A donor in a prolate valley and a magnetic field

The masses along x, y and z are 1, 1 and 10. In effective atomic units H = ½(p_x + A_x)² + ½(p_y + A_y)² + 0.05p_z² − 1/r, with A = ½(−y, x, 0) for a field B = 1. Enclose E, the lowest level with L_z = m = −1 and odd parity under z → −z, in the 3D continuum.

Bounds are rounded outwards (lower ones down, upper ones up), and each ε up to which W ≥ 0 is proved is rounded down. Gaps and percentages come from the printed numbers.

Without the attraction the spectrum starts at E₀ = 0.5, the lowest Landau level.

Lowering every inverse mass to 0.1 and dropping the harmonic term leaves a Coulomb level with n = 3, so E ≥ −1/(2·0.1·3²) − 0.5 ≥ −1.0556. The kinetic energy contains 0.05(p_x² + p_y² + p_z²) and 0.45(p_x² + p_y²). Each can take part of the charge, as a Coulomb problem in 3 and 2 dimensions with n ≥ 3 and 3/2. Shares in the ratio 0.9 : 2.025 give E ≥ −1/5.85 − 0.5 ≥ −0.6710. From above, the trial function r² e^(−λr) with nℓ = 3d has ⟨H⟩ = (43/140)λ² − (1/3)λ − 0.5 + 1/λ², and λ = 1.5 gives E ≤ 0.1356.

To prove E ≥ ε, show that H − ε has no negative eigenvalue. For a share t of the kinetic energy, write H − ε = [t(p² + λ²)/2 − 1/r] + W. The bracket is diagonal in the Sturmians, which are Coulomb functions with the common exponent λ and ⟨1/r⟩ = 1. Its entries are tλn − 1, with n = radial nodes + ℓ + 1, so only the first few are negative. W is a sum of squares ‖Xψ‖². Projecting each Xψ on a few Sturmians can only lower it, and leaves a finite matrix (Bazley–Fox).

Take t = 0.1, λ = 2.65 and ε = 0.0488, so that W = 0.45|p_x − ip_y − ½i(x − iy)|² + 0.0125(x² + y²) + 0.000075 in this sector, where |X|² means X†X. Drop the last term, which is positive. Let c₁ to c₈ be ψ's coefficients on (nℓ) = 3d, 4d, 5d, 5g, 6d, 6g, 7d, 7g. The bracket is nonnegative on all others, and on these it gives
  −0.205c₁² + 0.06c₂² + 0.325c₃² + 0.325c₄² + 0.59c₅² + 0.59c₆² + 0.855c₇² + 0.855c₈².
Projected on n ≤ 5, the term in |p_x − ip_y − ½i(x − iy)|² adds
  1.114(c₁ + 0.7968c₂ − 0.2043c₃ + 0.8601c₄ − 0.3304c₅ + 0.3721c₆ + 0.04075c₇ − 0.05037c₈)²
  + 0.4897(c₂ + 1.170c₃ − 0.4963c₄ − 1.241c₅ + 1.476c₆ + 0.1319c₇ − 0.1630c₈)².
The term in x² + y² adds
  0.01612(c₁ − (√6/2)c₂ + (√21/7)c₃ − (5√14/28)c₄ − (√14/28)c₅ + (√35/28)c₆)²
  + 0.02418(c₂ − (3√14/7)c₃ + (5√21/63)c₄ + (3√21/14)c₅ − 0.7476c₆ − (√21/21)c₇ + 0.2697c₈)²
  + 0.01048(c₃ − (31√6/52)c₅ + (3√6/13)c₇)²
  + 0.01213(c₄ − (7√10/26)c₆ + (2√55/65)c₈)²
  + 0.002441(c₅ − (2/3)c₇)²
  + 0.007815(c₆ − (√22/11)c₈)².
The sum has the diagonal 0.925, 1.31, 1.12, 1.29, 1.51, 1.84, 0.871, 0.875. Eliminating c₈ down to c₁ gives the pivots 0.875, 0.871, 1.80, 0.909, 1.29, 0.527, 0.403, 0.012. With no negative pivots, E ≥ 0.0488.

Now every square is projected on n ≤ N + 1. The upper bound is Rayleigh–Ritz's on n ≤ N, with its own λ, and both are checked in interval arithmetic.
N | functions | λ | t | lower | upper | gap/binding | seconds, given λ
3 | 1 | 2.7 | 0.097 | 0.044 | 0.136 | 0.21 | 0.1
4 | 2 | 2.6 | 0.099 | 0.053 | 0.101 | 0.11 | 0.1
5 | 4 | 2.8 | 0.087 | 0.0678 | 0.082 | 0.033 | 0.1
7 | 9 | 2.8 | 0.087 | 0.06965 | 0.0713 | 0.0038 | 0.1
9 | 16 | 4 | 0.047 | 0.069934 | 0.07014 | 4.8e-4 | 0.1
12 | 30 | 4 | 0.047 | 0.0699636 | 0.069982 | 4.3e-5 | 0.1
16 | 56 | 5 | 0.031 | 0.06996663 | 0.06996700 | 8.6e-7 | 0.09
The binding energy obeys 0.43003300 ≤ E₀ − E ≤ 0.43003337, and relative gaps use its lower end. The earlier lower bounds fall short of the best upper one by 262% (heaviest mass), 172% (split charge) and 4.9% (the worked projection).

At N = 12 and ε = 0.0699636, W = 0.4765|p_x − ip_y − ½i(x − iy)|² + 0.005875(x² + y²) + 0.0265p_z² + 0.0070364. Without the term in |p_x − ip_y − ½i(x − iy)|², the bound is −0.38; without x² + y², the bound is 0.050; without p_z², the bound is 0.009.

Keeping only the lowest angular momenta (up to max ℓ + 1 in the projections), at N = 12 and the same λ, with t searched afresh:
max ℓ | its weight in ψ at N = 16 (uncertified) | lower | upper
2 | 0.92277 | 0.034 | 0.092
4 | 0.07080 | 0.0678 | 0.0745
6 | 0.00587 | 0.06977 | 0.07069
8 | 5.1e-4 | 0.069944 | 0.07008

At N = 12 and λ = 4, a small t leaves more Sturmians with tλn < 1, and a large t makes W ≥ 0 fail sooner:
t | 1/(tλ) | W ≥ 0 is proved up to ε = | lower
0.005 | 50.0 | 0.4550 | none found
0.01 | 25.0 | 0.4100 | none found
0.03 | 8.33 | 0.2300 | 0.0699632
0.047 | 5.32 | 0.0770 | 0.0699636
0.073 | 3.42 | −0.1570 | −0.158

The best Ritz function's moments (uncertified), with the first trial's in brackets, are ⟨1/r⟩ ≈ 0.537 (0.500), ⟨x² + y²⟩ ≈ 3.35 (3.56), ⟨z²⟩ ≈ 1.35 (2.67), ⟨p_x² + p_y²⟩ ≈ 1.20 (1.29) and ⟨p_z²⟩ ≈ 1.73 (0.964).

Other levels, bounded the same way:
sector | level | lower | upper | level − E ≥ | ≤
m = 0, even in z | 1 | −0.82342 | −0.82340 | −0.89339 | −0.89336
m = 0, odd in z | 1 | −0.19444 | −0.19443 | −0.26441 | −0.26439
m = −1, even in z | 1 | −0.09014 | −0.09010 | −0.16011 | −0.16006

The sector's lowest level of H + gp_z² is concave in g, and its slope is the mean ⟨p_z²⟩. So the chords between lower bounds at ±g and E ≤ 0.06996700 enclose that mean.
g | lower at g | lower at −g | mean ≥ | ≤
0.01 | 0.08595358 | 0.05111929 | 1.59 | 1.89
0.002 | 0.07336221 | 0.06645833 | 1.697 | 1.755
0.0002 | 0.07031113 | 0.06962100 | 1.7206 | 1.7300